Delsarte–Yudin bounds for 50 axes on ℝP² with the double-Gaussian potential exp(−4r²) − 0.5 exp(−12r²)

N = 50 undirected axes in ℝ³ act as classical particles. Two at an angle θ have the distance r = sin θ. The energy E sums exp(−4r²) − 0.5 exp(−12r²) over all 1225 pairs, and E₀ is its minimum. Particles may coincide.

Bounds are rounded outwards (lower ones down, upper ones up). Gaps and the slack on the trial come from the printed bounds.

Write exp(−4r²) − 0.5 exp(−12r²) as f(t), with t = cos²θ. The zonal polynomials of ℝP² are P₁ = (3t − 1)/2, P₂ = (35t² − 30t + 3)/8, P₃ = (231t³ − 315t² + 105t − 5)/16, P₄ = (6435t⁴ − 12012t³ + 6930t² − 1260t + 35)/128, P₅ = (46189t⁵ − 109395t⁴ + 90090t³ − 30030t² + 3465t − 63)/256, … By the addition theorem, each structure factor S_k = 1 + (1/25) Σ_pairs P_k(t) is a sum of squares. For h = Σ c_k P_k,
E = 1250 c₀ − 25 h(1) + Σ_pairs (f − h) + 25 Σ_(k≥1) c_k S_k,
so E₀ ≥ 1250 c₀ − 25 h(1) if h ≤ f and c₁, c₂, … ≥ 0. Numerically f = 0.129 + 0.325 P₁ + 0.156 P₂ + 0.00129 P₃ − 0.0437 P₄ − 0.0354 P₅ − 0.0190 P₆ + … The negative P₄ term rules out h = f.

Linear programs find h, and interval arithmetic proves h ≤ f. The dual optimum (uncertified) gives a particle w partners at each contact point t, and its first negative S_k shows the least degree worth trying next.
degree | t (w) with w ≥ 0.01 | f(t) | lower bound | next S_k ≤ −0.002 (k ≤ 30) | seconds
1 | 0.32 (49) | 0.066 | 80.4 | S₂ = −17 | 0.06
2 | 0 (18.3), 0.444 (27), 1 (3.7) | 0.018, 0.108, 0.5 | 126.94 | S₃ = −1.5 | 0.04
3 | 0 (17.8), 0.429 (27.2), 1 (4) | 0.018, 0.101, 0.5 | 126.99 | S₅ = −2.0 | 0.05
5 | 0.007 (18.5), 0.437 (26.6), 1 (3.9) | 0.019, 0.105, 0.5 | 127.250 | – | 0.05

The best of 300 descents puts the particles on 10 sites, to within r = 0.02: 1 site holding 6, 8 sites holding 5 and 1 site holding 4. Between sites t runs from 0 to 0.495. Its S_k start 0.0082, 0.012, 1.2, 15, 0.71, 2.6. Its verified energy gives 127.250 ≤ E₀ ≤ 128.147. Random positions average 157.81, so the correlation energy (the amount that the upper bound saves) is 29.66. Relative to the correlation energy, the gap is 161% at degree 1, 4.1% at 2, 3.9% at 3 and 3.0% at 5.

A short certificate is exactly
h = 0.11178 + 0.2661 P₁ + 0.1125 P₂ + 0.0041 P₃ + 0.0055 P₅,
with h ≤ f proved on 10 subintervals. It has h(1) = 0.49998 against f(1) = 0.5, so E₀ ≥ 127.225. Its slack on the trial is 0.922. From unrounded values, the S_k supply 33.6% of that, including S₁ (5.9%), S₂ (3.6%), S₃ (13.5%) and S₅ (10.6%). The table shares out the rest, assigning the trial's pairs to the nearest local minimum of f − h.
t | P₁, P₂, P₃, P₅ | f | h | pairs | share of slack
0.007 | −0.49, 0.349, −0.268, −0.157 | 0.01883 | 0.01882 | 445 | 6.3%
0.437 | 0.156, −0.428, 0.0005, −0.073 | 0.10461 | 0.10458 | 679 | 59.9%
1 | 1, 1, 1, 1 | 0.50000 | 0.49998 | 101 | 0.2%

The same h gives E₀ ≥ 0.05589N² − 0.24999N for every N.
N | lower | trial's sites × occupancy | upper
48 | 116.77 | 6×5 + 3×4 + 2×3 | 118.43
49 | 121.942 | 1×6 + 7×5 + 2×4 | 122.826
50 | 127.225 | 1×6 + 8×5 + 1×4 | 128.147
51 | 132.62 | 3×6 + 5×5 + 2×4 | 133.66
52 | 138.127 | 3×6 + 6×5 + 1×4 | 139.118

Must particles come close? If all pairs have r ≥ r₀, h ≤ f is only needed there, and degree 30 gives E ≥ 127.374 for r₀ = 0.02, E ≥ 128.127 for r₀ = 0.05 and E ≥ 131.88 for r₀ = 0.1. The last exceeds the upper bound, so every ground state has a pair with r < 0.1.